One electron on the bare nuclei of guanidine

The 9 nuclei of CH₅N₃ are fixed by this idealized Z-matrix, in bohr and degrees:
N1
C2 N1 2.4
N3 C2 2.55 N1 122
N4 C2 2.55 N1 126 N3 180
H5 N1 1.95 C2 110 N3 180
H6 N3 1.9 C2 113 N1 −130
H7 N3 1.9 C2 109 N1 −10
H8 N4 1.9 C2 115 N1 −15
H9 N4 1.9 C2 112 N1 −145
One nonrelativistic electron in ℝ³ has H = −½Δ − Σ Zᵢ/rᵢ in atomic units. We enclose the deepest levels of this ion, CH₅N₃³¹⁺.

Bounds are rounded outwards (lower ones down, upper ones up). Percentages come from the printed numbers.

Near a nucleus Z, the other 8 attract by Φ + U₁ + U₂ + …, where the multipole Uₗ has the angular mean square (Mₗrˡ)²/(2l+1), so M₁ is the field. Its 1s level should be near e = −Z²/2 − Φ. Distances are shown rounded, but all sums use them unrounded.
N1: Φ = 6/2.4 + 7/4.33 + 7/4.41 + 1/1.95 + 1/5.71 + 1/4.46 + 1/4.79 + 1/5.86 ≈ 6.995, so e ≈ −31.495. The fields, 1.0 from C2, 0.37 from N3, 0.36 from N4, 0.26 from H5 and 4 more, combine to M₁ = 1.72; M₂ = 0.536 and M₃ = 0.229.
C2: Φ = 7/2.4 + 2×7/2.55 + 1/3.57 + 1/3.73 + 1/3.64 + 1/3.77 + 1/3.71 ≈ 9.765, so e ≈ −27.765. The fields, 1.2 from N1, 1.1 from N3, 1.1 from N4, 0.078 from H5 and 4 more, combine to M₁ = 0.051; M₂ = 0.735 and M₃ = 0.427.
N3: Φ = 7/4.33 + 6/2.55 + 7/4.23 + 1/5.96 + 2×1/1.9 + 1/5.91 + 1/4.43 ≈ 7.240, so e ≈ −31.740. The fields, 0.92 from C2, 0.39 from N4, 0.37 from N1, 0.28 from H6 and 4 more, combine to M₁ = 1.48; M₂ = 0.425 and M₃ = 0.242.
N4: Φ = 7/4.41 + 6/2.55 + 7/4.23 + 1/4.57 + 1/4.62 + 1/5.85 + 2×1/1.9 ≈ 7.254, so e ≈ −31.754. The fields, 0.92 from C2, 0.39 from N3, 0.36 from N1, 0.28 from H8 and 4 more, combine to M₁ = 1.45; M₂ = 0.447 and M₃ = 0.242.

Cutting space into disjoint balls and their exterior, with Neumann conditions, lowers every level. For a nucleus alone in a ball of radius d, the slopes of hydrogen's regular s and p solutions at Zd give floors, in units of Z²: N (d = 0.8) has its first two levels above −0.503×49 and −0.181×49; C (d = 0.8) has its first two levels above −0.509×36 and −0.193×36; H (d = 0.5) has no level under −3.056. In C2's ball the others attract by at most Σ Z/(distance − 0.8) ≈ 7/1.6 + 2×7/1.75 + 1/2.77 + 1/2.93 + 1/2.84 + 1/2.97 + 1/2.91, which rounds up to 14.2. The exterior's potential is harmonic, so it is lowest on some ball's surface. For each ball, here are that attraction, the floors under its first two levels, and the floor under the potential on its surface.
ball | others | first | second | surface
N1 | 9.5 | −34.2 | −18.4 | −18.3
C2 | 14.2 | −32.6 | −21.2 | −21.7
N3, N4 | 10.0 | −34.7 | −18.9 | −18.8
H9 (the worst H) | 11.0 | −14.1 | – | −13.0
So at most 4 levels lie under ρ = −21.7, set by C2's surface, and the ground energy is at least −34.7, against −512 for the united atom.

With that count, Temple's lower bound lies about σ²/(−21.7 − e) under the energy of a trial function with variance σ². A plain 1s has σ² ≈ M₁²/Z² + 9M₂²/2Z⁴ + 45M₃²/Z⁶. The factor 1 + Σ Uₗ(1/(lZ²) + r/((l+1)Z)), over l ≤ L, cancels those multipoles and gains about 9M₁²/4Z⁴ + 15M₂²/2Z⁶ + 525M₃²/8Z⁸.
N1: σ² ≈ 1.72²/49 + 0.536²/534 + 0.229²/2614 ≈ 0.061, and with every remainder bounded it is at most 0.061, costing 0.061/9.80 = 0.0062. Polarizing gains 0.0028 + 1.8×10⁻⁵ + 6.0×10⁻⁷, and leaves σ² ≤ 0.00085, 9.9×10⁻⁵, 6.9×10⁻⁵ for L = 1, 2, 3.
C2: σ² ≈ 0.051²/36 + 0.735²/288 + 0.427²/1037 ≈ 0.0021, and with every remainder bounded it is at most 0.0023, costing 0.0023/6.07 = 0.00038. Polarizing gains 4.5×10⁻⁶ + 8.7×10⁻⁵ + 7.1×10⁻⁶, and leaves σ² ≤ 0.0022, 0.00023, 1.8×10⁻⁵ for L = 1, 2, 3.
N3: σ² ≈ 1.48²/49 + 0.425²/534 + 0.242²/2614 ≈ 0.045, and with every remainder bounded it is at most 0.046, costing 0.046/10.0 = 0.0046. Polarizing gains 0.0021 + 1.2×10⁻⁵ + 6.7×10⁻⁷, and leaves σ² ≤ 0.00054, 7.1×10⁻⁵, 4.1×10⁻⁵ for L = 1, 2, 3.
N4: σ² ≈ 1.45²/49 + 0.447²/534 + 0.242²/2614 ≈ 0.043, and with every remainder bounded it is at most 0.044, costing 0.044/10.1 = 0.0044. Polarizing gains 0.0020 + 1.3×10⁻⁵ + 6.7×10⁻⁷, and leaves σ² ≤ 0.00057, 6.9×10⁻⁵, 3.9×10⁻⁵ for L = 1, 2, 3.

Lehmann's method treats the 4 functions together: if (H−λ)(H−ρ) is negative on the span of m of them, m levels lie between λ and ρ. Terms between sites are bounded by Cauchy–Schwarz. This and Ritz's upper bounds take 0.5 s of interval arithmetic. The table has each level's enclosure without polarization, its widths before rounding as L grows, and the best enclosure.
level | near | L=0 | widths at L=1, 2, 3 | best | width/Φ
1 | N4 | [−31.7585, −31.7541] | 6×10⁻⁵, 6×10⁻⁶, 3×10⁻⁶ | [−31.756153, −31.756149] | 6×10⁻⁵%
2 | N3 | [−31.7449, −31.7403] | 5×10⁻⁵, 7×10⁻⁶, 4×10⁻⁶ | [−31.742403, −31.742398] | 7×10⁻⁵%
3 | N1 | [−31.5015, −31.4951] | 9×10⁻⁵, 9×10⁻⁶, 6×10⁻⁶ | [−31.497952, −31.497945] | 0.0001%
4 | C2 | [−27.76497, −27.76459] | 0.0004, 4×10⁻⁵, 5×10⁻⁶ | [−27.764700, −27.764694] | 6×10⁻⁵%

The N levels spread over at least 0.258, from N4 up to N1. To more digits N1's e is in [−31.4951462, −31.4951461], so level 3 lies between 0.00279 and 0.00281 below it. The balls' −34.7 was 9.3% too low.